Barta bounds for the 7gφ level of an electron and the charges 3 and −2 at R = 12

An electron in ℝ³ has H = −½Δ − 3/r_A + 2/r_B in atomic units, with A and B fixed 12 apart. With ξ = (r_A+r_B)/12 and η = (r_B−r_A)/12, 7gφ is ρ³e^(3iφ)f(ξ)g(η), in cylindrical ρ and φ, where f has 2 nodes and g has one node. We enclose its energy E without any integral.

Bounds are rounded outwards (lower ones down, upper ones up). Gaps come from the printed bounds.

For E = −(1/72)p², 2r_Ar_B(H−E) acts on fg as the sum of
X = −(ξ²−1)∂² − 8ξ∂ + p²(ξ²−1) − 12ξ and Y = −(1−η²)∂² + 8η∂ + p²(1−η²) − 60η.
X's third eigenvalue α and Y's second β grow with p and cancel at 7gφ, so α + β ≥ 0 at some p proves E ≥ −(1/72)p². Barta's inequality, applied between the nodes, keeps them within the ranges of Xf/f and Yg/g for trial functions with the right numbers of nodes. These ratios have poles unless Xf and Yg vanish at the nodes.

From below, take p = 1.11, t = (ξ−1)/(ξ+1) in [0,1), and f = (ξ+1)^(1.406) e^(−1.11ξ)h(t). Then Xf/f has the term (2.22×5.406 − 12)ξ ≥ 0.00132, and the rest is −8.7453 − 6.1948t − [t(1−t)²h″ + (4 − 3.628t − 4.812t²)h′]/h. Put h = (t−0.4625)(t−0.6756)exp(∫v dt) with v = ℓ + (t−0.4625)(t−0.6756)(0.002), where ℓ ≈ −0.1564 + 0.0251t has the least degree that makes Xf vanish at 0.4625 and 0.6756. That makes the rest
6.4470 − 0.1848t + 0.1751t² − 0.0160t³ + 0.0045t⁴ + 0.0003t⁵ − (8×10⁻⁵)t⁶ − (4×10⁻⁶)t⁷,
whose turning and end values are 6.4470 at t = 0, 6.3961 at 0.56 and 6.4260 at 1. Adding the ξ term's 0.00132, α ≥ 6.397.
Put g = (η−0.635)exp(∫v dη) with v = ℓ + (η−0.635)(−1.056 + 0.343η), where ℓ ≈ 4.2562 has the least degree that makes Yg vanish at 0.635. Then Yg/g = 1.2321 − 60η − 1.2321η² − (1−η²)(22.9993 − 11.8655η + 5.0023η² − 0.8738η³ + 0.1176η⁴) + 8η(4.9268 − 1.2738η + 0.343η²) − (−15.5174 − 7.8264η + 2.112η² − 0.686η³), the last bracket coming from differentiating the factor (η−0.635). That is
−6.2498 − 0.8939η + 4.4624η² − 7.5617η³ + 4.8847η⁴ − 0.8738η⁵ + 0.1176η⁶,
whose turning and end values are 12.5444 at η = −1, −6.3066 at 0.15, −6.2424 at 0.61, −6.2429 at 0.69 and −6.1145 at 1. So β ≥ −6.307, α + β ≥ 0.09, and E ≥ −(1/72)(1.11)² ≥ −0.01712. Here and below, coefficients are shown rounded, but each step and value uses the exact ones.

From above, take p = 1.09, and f = (ξ+1)^(1.504) e^(−1.09ξ)h(t). Then Xf/f has the term (2.18×5.504 − 12)ξ ≤ −0.00128, and the rest is −9.295 − 6.774t − [t(1−t)²h″ + (4 − 3.352t − 5.008t²)h′]/h. Put h = (t−0.4744)(t−0.684)exp(∫v dt) with v = ℓ + (t−0.4744)(t−0.684)(0.002), where ℓ ≈ −0.137 + 0.029t has the least degree that makes Xf vanish at 0.4744 and 0.684. That makes the rest
5.530 − 0.164t + 0.193t² − 0.007t³ + 0.006t⁴ + (2×10⁻⁵)t⁵ − 0.0001t⁶ − (4×10⁻⁶)t⁷,
whose turning and end values are 5.530 at t = 0, 5.495 at 0.43 and 5.557 at 1. Adding the ξ term's −0.00128, α ≤ 5.56.
Put g = (η−0.634)exp(∫v dη) with v = ℓ + (η−0.634)(−1.652 + 1.153η), where ℓ ≈ 4.240 has the least degree that makes Yg vanish at 0.634. Then Yg/g = 1.188 − 60η − 1.188η² − (1−η²)(25.578 − 22.896η + 17.873η² − 5.495η³ + 1.329η⁴) + 8η(5.288 − 2.383η + 1.153η²) − (−16.681 − 6.175η + 3.304η² − 2.306η³)
= −7.709 + 11.374η − 15.850η² − 5.871η³ + 16.543η⁴ − 5.495η⁵ + 1.329η⁶,
whose turning and end values are −5.695 at η = −1, −16.497 at −0.65, −5.693 at 0.38, −6.436 at 0.80 and −5.679 at 1. So β ≤ −5.67, α + β ≤ −0.11, and E ≤ −(1/72)(1.09)² ≤ −0.01650.

At p = 1.11, α's floor 6.397 becomes 4.74 with the node 0.4625 at 0.4525, −2.02 with the node 0.4625 at 0.4725, −8.74 with the node 0.6756 at 0.6656, 3.10 with the node 0.6756 at 0.6856 and 6.397 without the coefficient 0.002. At p = 1.11, β's floor −6.307 becomes −14.64 with the node 0.635 at 0.585, −16.73 with the node 0.635 at 0.685, −8.32 without the coefficient −1.056 and −7.12 without the coefficient 0.343. Without (ξ+1)^(1.406), Xf/f would fall like −3.12ξ and give no bound.

Tuning p, the nodes and the polynomials in the two exponents, of the listed degrees in t and η, gives these bounds on E. It starts from a fit to the finite-difference results below. The slack is how far the floors lie under α and β at the true p.
degrees | lower | upper | gap/(−E) | slack under α, β | time
2, 1 | −0.0182 | −0.0052 | 76% | 0.0004, 2 | 0.3 s
2, 2 | −0.0172 | −0.0149 | 14% | 0.0004, 0.2 | 0.1 s
3, 3 | −0.01703 | −0.01661 | 2.5% | <10⁻⁶, 0.03 | 0.1 s
3, 4 | −0.017009 | −0.016955 | 0.32% | <10⁻⁶, 0.008 | 0.1 s
4, 5 | −0.017004 | −0.016989 | 0.088% | <10⁻⁶, 0.001 | 0.2 s
5, 7 | −0.01700286 | −0.01700220 | 0.0039% | <10⁻⁶, 9×10⁻⁵ | 0.3 s
6, 9 | −0.017002809 | −0.017002755 | 0.00032% | <10⁻⁶, 2×10⁻⁵ | 0.2 s

Finite differences, uncertified, give E ≈ −0.0170028 and α = −β ≈ 6.250, with f vanishing at t ≈ 0.465 and 0.677 and g vanishing at η ≈ 0.635.